A lower bound worked in full for 1,2,5-thiadiazole (C₂H₂N₂S), (4e, 4o)

The model geometry is planar C2v, with these bond lengths in Å: C1–C2 1.41; C1–N2, C2–N1 1.31; each N–S 1.62; C1–H1, C2–H2 1.07. Angles: N2–C1–C2 113°, H1–C1–C2 127°. H is the Coulomb Hamiltonian of 4 electrons in the 4 natural orbitals of a ¹A₁ CASSCF/cc-pVDZ solution, with 20 inner orbitals (11 a₁, 2 b₁, 7 b₂) kept full.

Orbitals (C2v labels; main atomic weights):
1 (b₁): π(C–C, C–N); C 2p 72%, N 2p 25%
2 (a₂): π(C–N); N 2p 75%, C 2p 24%
3 (b₁): π*(C–N, N–S); N 2p 60%, C 2p 27%
4 (a₂): π*(C–C, C–N); C 2p 75%, N 2p 25%

With E_pq = Σ_σ a†_pσ a_qσ, and leaving out the constant energy of the nuclei and inner orbitals, H = Σ h_pq E_pq + ½ Σ (pq|rs)(E_pq E_rs − δ_qr E_ps). The integrals below, rounded to whole millihartrees (mEh), define this finite model, whose lower bounds say nothing about the continuum. Those not related to them by permutation symmetry are zero.
h₁₁ = −1467, h₂₂ = −1402, h₃₃ = −1119, h₄₄ = −1057, h₁₃ = −41, h₂₄ = −4
(11|11) = 384, (22|22) = 386, (33|33) = 382, (44|44) = 418, (11|22) = 342, (11|33) = 342, (11|44) = 392, (22|33) = 376, (22|44) = 354, (33|44) = 357
(12|12) = 95, (13|13) = 72, (14|14) = 75, (23|23) = 104, (24|24) = 72, (34|34) = 102
(11|13) = 42, (11|24) = −34, (12|14) = −32, (12|23) = −68, (12|34) = −93, (13|22) = −35, (13|24) = −68, (13|33) = −29, (13|44) = 42, (14|23) = −36, (14|34) = 33, (22|24) = 39, (23|34) = 70, (24|33) = 38, (24|44) = −35

Enclose its lowest singlet energy E by a trial state and a certificate short enough to check.

Energy bounds are rounded outwards (lower ones down, upper ones up), and floors on eigenvalues and the certificate's constant are rounded down. Gaps come from the printed energies.

The determinant Φ with occupations |2200⟩ has E₀ = 2h₁₁ + 2h₂₂ + (11|11) + (22|22) + 4(11|22) − 2(12|12) = −3790. These orthogonal functions have its spin:
E₃₂²Φ/2, with coupling to Φ (23|23) = 104, lies −2h₂₂ + 2h₃₃ − (22|22) + (33|33) − 4(11|22) + 4(11|33) + 2(12|12) − 2(13|13) = 608 above it
E₃₁E₄₂Φ, with squared norm 4 and coupling to Φ 4(13|24) − 2(14|23) = −200
E₄₁²Φ/2, with coupling to Φ (14|14) = 75
E₃₁²Φ/2, with coupling to Φ (13|13) = 72
E₄₂²Φ/2, with coupling to Φ (24|24) = 72
On Φ and these, H − E₀ has the lower triangle [0; 104, 608; −200, 258, 3456; 75, 0, 258, 948; 72, 95, −86, 102, 812; 72, 102, −86, 95, 0, 962]. The coefficients 1, −0.17, 0.07, −0.09, −0.05, −0.04 give E ≤ −3790 − 47.7698/1.0607 ≤ −3835.03. Full CI, which is numerically exact, gives E ≤ −3846.922, so the correlation energy E₀ − E is 56.922 mEh.

On 4 electrons, H is a sum over pairs of K = (h + h′)/3 + v, where h and h′ act on the pair's two electrons and v is their repulsion. A singlet has on average 3 singlet and 3 triplet pairs. Each costs at least K's lowest eigenvalue for its spin (the D condition). The normalized pair 11 has 2×(−1467)/3 + 384 = −594.0, and 12 has (−1467 − 1402)/3 + 342 ± 95. Here are K's blocks, as rounded lower triangles, each with a floor on its eigenvalues that was proved by exact elimination.
Singlet 11, 13, 22, 24, 33, 44: [−594.0; 40.1, −448.0; 95.0, −96.2, −548.7; −45.3, −129.0, 53.3, −393.7; 72.0, −60.3, 104.0, 99.0, −364.0; 75.0, 46.7, 72.0, −51.4, 102.0, −286.7] ≥ −705.9
Singlet 12, 14, 23, 34: [−519.3; −67.3, −374.3; −116.7, −161.0, −360.3; −104.0, 61.3, 106.7, −266.3] ≥ −655.5
Triplet 12, 14, 23, 34: [−709.3; −3.3, −524.3; −19.3, −25.0, −568.3; −32.0, −4.7, 33.3, −470.3] ≥ −715.4
Triplet 13, 24: [−592.0; −57.0, −537.7] ≥ −628.0
So E ≥ −3×705.9 − 3×715.4 = −4263.9, a gap of 733% of the correlation energy.

Holes give the Q condition. The full shell has the Fock elements F₁₁ = −1467 + 384 + 2×342 − 95 + 2×342 − 72 + 2×392 − 75 = 827, F₂₂ = −1402 + 386 + 2×342 − 95 + 2×376 − 104 + 2×354 − 72 = 857, F₃₃ = −1119 + 382 + 2×342 − 72 + 2×376 − 104 + 2×357 − 102 = 1135, F₄₄ = −1057 + 418 + 2×392 − 75 + 2×354 − 72 + 2×357 − 102 = 1318, F₁₃ = 21 and F₂₄ = −30, and the energy tr(h + F) = −908. Its 4 holes have −F for h and the same repulsion, and form 3 singlet and 3 triplet pairs.
Singlet 11, 13, 22, 24, 33, 44: [−167.3; 49.5, −240.0; 95.0, −96.2, −185.3; −45.3, −129.0, 69.3, −299.0; 72.0, −50.9, 104.0, 99.0, −374.7; 75.0, 46.7, 72.0, −35.4, 102.0, −460.7] ≥ −561.4
Singlet 12, 14, 23, 34: [−124.3; −56.0, −248.0; −110.0, −161.0, −184.0; −104.0, 68.0, 118.0, −358.7] ≥ −500.5
Triplet 12, 14, 23, 34: [−314.3; 8.0, −398.0; −26.0, −25.0, −392.0; −32.0, 2.0, 22.0, −562.7] ≥ −569.0
Triplet 13, 24: [−384.0; −57.0, −443.0] ≥ −477.7
So E ≥ −908 − 3×561.4 − 3×569.0 = −4299.2, a gap of 795%.

Subtracting squares first does better. Let γ_pq = ⟨E_pq⟩ and Γ_pq,rs = Σ_στ ⟨a†_pσ a†_qτ a_sτ a_rσ⟩ = Γ_qp,sr = Γ_rs,pq in a real state, so that ⟨H⟩ = Σ h_pq γ_pq + ½ Σ (pr|qs) Γ_pq,rs. ‖B‖² is ⟨B†B⟩ summed over any spin components, and P†_pq = a†_p↑a†_q↓ + a†_q↑a†_p↓ (one term if p = q).
s₁ = ‖P†₁₂ − 0.79P†₂₃ − 0.17P†₃₄‖² = 3.306 − γ₁₁ − 1.6241γ₂₂ − 0.653γ₃₃ − 0.0289γ₄₄ + 1.58γ₁₃ − 0.2686γ₂₄ + Γ₁₂,₁₂ + Γ₁₂,₂₁ + 0.6241Γ₂₃,₂₃ + 0.6241Γ₂₃,₃₂ + 0.0289Γ₃₄,₃₄ + 0.0289Γ₃₄,₄₃ − 1.58Γ₁₂,₂₃ − 1.58Γ₁₂,₃₂ − 0.34Γ₁₂,₃₄ − 0.34Γ₁₂,₄₃ + 0.2686Γ₂₃,₃₄ + 0.2686Γ₂₃,₄₃
s₂ = ‖P†₂₂ + 0.66P†₁₁ + 0.25P†₃₃ + 0.16P†₄₄‖² = 1.5237 − 0.4356γ₁₁ − γ₂₂ − 0.0625γ₃₃ − 0.0256γ₄₄ + 0.2178Γ₁₁,₁₁ + 0.5Γ₂₂,₂₂ + 0.03125Γ₃₃,₃₃ + 0.0128Γ₄₄,₄₄ + 0.66Γ₁₁,₂₂ + 0.165Γ₁₁,₃₃ + 0.1056Γ₁₁,₄₄ + 0.25Γ₂₂,₃₃ + 0.16Γ₂₂,₄₄ + 0.04Γ₃₃,₄₄
s₃ = ‖P†₁₄ − 0.74P†₁₂ + 0.15P†₃₄‖² = 3.1402 − 1.5476γ₁₁ − 0.5476γ₂₂ − 0.0225γ₃₃ − 1.0225γ₄₄ − 0.3γ₁₃ + 1.48γ₂₄ + 0.5476Γ₁₂,₁₂ + 0.5476Γ₁₂,₂₁ + Γ₁₄,₁₄ + Γ₁₄,₄₁ + 0.0225Γ₃₄,₃₄ + 0.0225Γ₃₄,₄₃ − 1.48Γ₁₂,₁₄ − 0.222Γ₁₂,₃₄ − 1.48Γ₁₂,₄₁ − 0.222Γ₁₂,₄₃ + 0.3Γ₁₄,₃₄ + 0.3Γ₁₄,₄₃
s₄ = ‖P†₂₄ − 0.99P†₁₁ + 0.94P†₂₂ − 0.56P†₁₃‖² = 4.4909 − 1.2937γ₁₁ − 1.8836γ₂₂ − 0.3136γ₃₃ − γ₄₄ − 1.1088γ₁₃ − 1.88γ₂₄ + 0.49005Γ₁₁,₁₁ + 0.3136Γ₁₃,₁₃ + 0.3136Γ₁₃,₃₁ + 0.4418Γ₂₂,₂₂ + Γ₂₄,₂₄ + Γ₂₄,₄₂ + 1.1088Γ₁₁,₁₃ − 0.9306Γ₁₁,₂₂ − 1.98Γ₁₁,₂₄ − 1.0528Γ₁₃,₂₂ − 1.12Γ₁₃,₂₄ − 1.12Γ₁₃,₄₂ + 1.88Γ₂₂,₂₄
s₅ = ‖E₂₄ − 0.56E₁₃ − 0.27E₃₁ + 0.16E₄₂‖² = 0.0729γ₁₁ + 0.0256γ₂₂ + 0.3136γ₃₃ + γ₄₄ + 0.3865Γ₁₃,₃₁ + 1.0256Γ₂₄,₄₂ + 0.3024Γ₁₁,₃₃ − 0.7192Γ₁₂,₃₄ − 1.2064Γ₁₄,₃₂ + 0.32Γ₂₂,₄₄
s₆ = ‖E₂₃ − 0.83E₁₂ + 0.24E₃₂ + 0.23E₄₃‖² = 0.7465γ₂₂ + 1.0529γ₃₃ + 0.6889Γ₁₂,₂₁ + 1.0576Γ₂₃,₃₂ + 0.0529Γ₃₄,₄₃ − 0.3984Γ₁₂,₂₃ − 1.66Γ₁₃,₂₂ − 0.3818Γ₁₃,₂₄ + 0.48Γ₂₂,₃₃ + 0.46Γ₂₃,₃₄ + 0.1104Γ₂₄,₃₃
s₇ = ‖E₁₃ + 0.56E₂₄ − 0.25E₄₂ − 0.11E₃₁‖² = 0.0121γ₁₁ + 0.0625γ₂₂ + γ₃₃ + 0.3136γ₄₄ + 1.0121Γ₁₃,₃₁ + 0.3761Γ₂₄,₄₂ − 0.22Γ₁₁,₃₃ − 0.6232Γ₁₂,₃₄ + 1.175Γ₁₄,₃₂ − 0.28Γ₂₂,₄₄
s₈ = ‖P†₁₃ + 0.39P†₂₄ − 0.12P†₁₁ + 0.05P†₂₂‖² = 2.3211 − 1.0144γ₁₁ − 0.1546γ₂₂ − γ₃₃ − 0.1521γ₄₄ + 0.24γ₁₃ − 0.039γ₂₄ + 0.0072Γ₁₁,₁₁ + Γ₁₃,₁₃ + Γ₁₃,₃₁ + 0.00125Γ₂₂,₂₂ + 0.1521Γ₂₄,₂₄ + 0.1521Γ₂₄,₄₂ − 0.24Γ₁₁,₁₃ − 0.006Γ₁₁,₂₂ − 0.0936Γ₁₁,₂₄ + 0.1Γ₁₃,₂₂ + 0.78Γ₁₃,₂₄ + 0.78Γ₁₃,₄₂ + 0.039Γ₂₂,₂₄
s₉ = ‖P†₁₁ − 0.67P†₂₂ + 0.2P†₄₄ − 0.12P†₃₃‖² = 1.5033 − γ₁₁ − 0.4489γ₂₂ − 0.0144γ₃₃ − 0.04γ₄₄ + 0.5Γ₁₁,₁₁ + 0.22445Γ₂₂,₂₂ + 0.0072Γ₃₃,₃₃ + 0.02Γ₄₄,₄₄ − 0.67Γ₁₁,₂₂ − 0.12Γ₁₁,₃₃ + 0.2Γ₁₁,₄₄ + 0.0804Γ₂₂,₃₃ − 0.134Γ₂₂,₄₄ − 0.024Γ₃₃,₄₄

In ⟨H⟩ − 65.6s₁ − 176.6s₂ − 40.8s₃ − 29s₄ − 70s₅ − 53s₆ − 24s₇ − 12s₈ − 3.2s₉, these coefficients change:
constant: −3.306×65.6 − 1.5237×176.6 − 3.1402×40.8 − 4.4909×29 − 2.3211×12 − 1.5033×3.2 ≥ −776.98
γ₁₁: −1467 + 65.6 + 0.4356×176.6 + 1.5476×40.8 + 1.2937×29 − 0.0729×70 − 0.0121×24 + 1.0144×12 + 3.2 ≈ −1213.83
γ₂₂: −1402 + 1.6241×65.6 + 176.6 + 0.5476×40.8 + 1.8836×29 − 0.0256×70 − 0.7465×53 − 0.0625×24 + 0.1546×12 + 0.4489×3.2 ≈ −1081.46
γ₃₃: −1119 + 0.653×65.6 + 0.0625×176.6 + 0.0225×40.8 + 0.3136×29 − 0.3136×70 − 1.0529×53 − 24 + 12 + 0.0144×3.2 ≈ −1144.82
γ₄₄: −1057 + 0.0289×65.6 + 0.0256×176.6 + 1.0225×40.8 + 29 − 70 − 0.3136×24 + 0.1521×12 + 0.04×3.2 ≈ −1055.44
γ₁₃: −82 − 1.58×65.6 + 0.3×40.8 + 1.1088×29 − 0.24×12 ≈ −144.13
γ₂₄: −8 + 0.2686×65.6 − 1.48×40.8 + 1.88×29 + 0.039×12 ≈ 4.22
Γ₁₁,₁₁: 192 − 0.2178×176.6 − 0.49005×29 − 0.0072×12 − 0.5×3.2 ≈ 137.64
Γ₁₂,₁₂: 342 − 65.6 − 0.5476×40.8 ≈ 254.06
Γ₁₂,₂₁: 95 − 65.6 − 0.5476×40.8 − 0.6889×53 ≈ −29.45
Γ₁₃,₁₃: 342 − 0.3136×29 − 12 ≈ 320.91
Γ₁₃,₃₁: 72 − 0.3136×29 − 0.3865×70 − 1.0121×24 − 12 ≈ −0.44
Γ₁₄,₁₄: 392 − 40.8 = 351.2
Γ₁₄,₄₁: 75 − 40.8 = 34.2
Γ₂₂,₂₂: 193 − 0.5×176.6 − 0.4418×29 − 0.00125×12 − 0.22445×3.2 ≈ 91.15
Γ₂₃,₂₃: 376 − 0.6241×65.6 ≈ 335.06
Γ₂₃,₃₂: 104 − 0.6241×65.6 − 1.0576×53 ≈ 7.01
Γ₂₄,₂₄: 354 − 29 − 0.1521×12 ≈ 323.17
Γ₂₄,₄₂: 72 − 29 − 1.0256×70 − 0.3761×24 − 0.1521×12 ≈ −39.64
Γ₃₃,₃₃: 191 − 0.03125×176.6 − 0.0072×3.2 ≈ 185.46
Γ₃₄,₃₄: 357 − 0.0289×65.6 − 0.0225×40.8 ≈ 354.19
Γ₃₄,₄₃: 102 − 0.0289×65.6 − 0.0225×40.8 − 0.0529×53 ≈ 96.38
Γ₄₄,₄₄: 209 − 0.0128×176.6 − 0.02×3.2 ≈ 206.68
Γ₁₁,₁₃: 84 − 1.1088×29 + 0.24×12 ≈ 54.72
Γ₁₁,₂₂: 95 − 0.66×176.6 + 0.9306×29 + 0.006×12 + 0.67×3.2 ≈ 7.65
Γ₁₁,₂₄: −64 + 1.98×29 + 0.0936×12 ≈ −5.46
Γ₁₁,₃₃: 72 − 0.165×176.6 − 0.3024×70 + 0.22×24 + 0.12×3.2 ≈ 27.36
Γ₁₁,₄₄: 75 − 0.1056×176.6 − 0.2×3.2 ≈ 55.71
Γ₁₂,₁₄: −68 + 1.48×40.8 ≈ −7.62
Γ₁₂,₂₃: −136 + 1.58×65.6 + 0.3984×53 ≈ −11.24
Γ₁₂,₃₂: −70 + 1.58×65.6 ≈ 33.65
Γ₁₂,₃₄: −136 + 0.34×65.6 + 0.222×40.8 + 0.7192×70 + 0.6232×24 ≈ −39.34
Γ₁₂,₄₁: −64 + 1.48×40.8 ≈ −3.62
Γ₁₂,₄₃: −72 + 0.34×65.6 + 0.222×40.8 ≈ −40.64
Γ₁₃,₂₂: −136 + 1.0528×29 + 1.66×53 − 0.1×12 ≈ −18.69
Γ₁₃,₂₄: −186 + 1.12×29 + 0.3818×53 − 0.78×12 ≈ −142.64
Γ₁₃,₄₂: −72 + 1.12×29 − 0.78×12 = −48.88
Γ₁₄,₃₂: −136 + 1.2064×70 − 1.175×24 ≈ −79.75
Γ₁₄,₃₄: 84 − 0.3×40.8 = 71.76
Γ₁₄,₄₃: 66 − 0.3×40.8 = 53.76
Γ₂₂,₂₄: 78 − 1.88×29 − 0.039×12 ≈ 23.01
Γ₂₂,₃₃: 104 − 0.25×176.6 − 0.48×53 − 0.0804×3.2 ≈ 34.15
Γ₂₂,₄₄: 72 − 0.16×176.6 − 0.32×70 + 0.28×24 + 0.134×3.2 ≈ 28.49
Γ₂₃,₃₄: 140 − 0.2686×65.6 − 0.46×53 ≈ 98
Γ₂₃,₄₃: 76 − 0.2686×65.6 ≈ 58.38
Γ₂₄,₃₃: 140 − 0.1104×53 ≈ 134.15
Γ₃₃,₄₄: 102 − 0.04×176.6 + 0.024×3.2 ≈ 95.01
Sharing each, unrounded, among its equal moments gives new integrals, and a new K.
Singlet 11, 13, 22, 24, 33, 44: [−533.95; 4.72, −465.75; 7.65, −13.21, −538.66; −3.86, −95.76, 17.27, −428.77; 27.36, −74.98, 34.15, 94.86, −392.30; 55.71, 46.67, 28.49, −48.50, 95.01, −290.27] ≥ −546.63
Singlet 12, 14, 23, 34: [−540.49; −4.91, −371.02; −12.82, −132.88, −400.03; −39.99, 38.74, 78.89, −282.85] ≥ −546.58
Triplet 12, 14, 23, 34: [−481.59; −1.30, −439.42; 1.58, −53.12, −414.04; 0.65, −15.02, 19.11, −475.62] ≥ −481.70
Triplet 13, 24: [−464.87; −46.88, −349.48] ≥ −481.52
So E ≥ −776.98 − 3×546.63 − 3×481.70 = −3861.97, a gap of 26%, and with the short trial state −3861.97 ≤ E ≤ −3835.03.

What each square buys, with the weights optimized afresh each time:
square | E ≥ with those up to it | E ≥ with all but it
s₁ | −4111 | −3995.6
s₂ | −3980.1 | −4073
s₃ | −3960.1 | −3918.0
s₄ | −3930.7 | −3909.5
s₅ | −3910.3 | −3913.4
s₆ | −3876.6 | −3910.3
s₇ | −3867.8 | −3871.8
s₈ | −3862.7 | −3867.8
s₉ | −3861.5 | −3862.7

A semidefinite program over all squares of aa, a†a† and a†a (DQG) certifies −3849.80 (a gap of 5.1%, in 0.07 s). Adding T1 and T2′, the sums of two squares of cubic operators whose three-electron terms cancel, gives −3846.923 (exact but for rounding).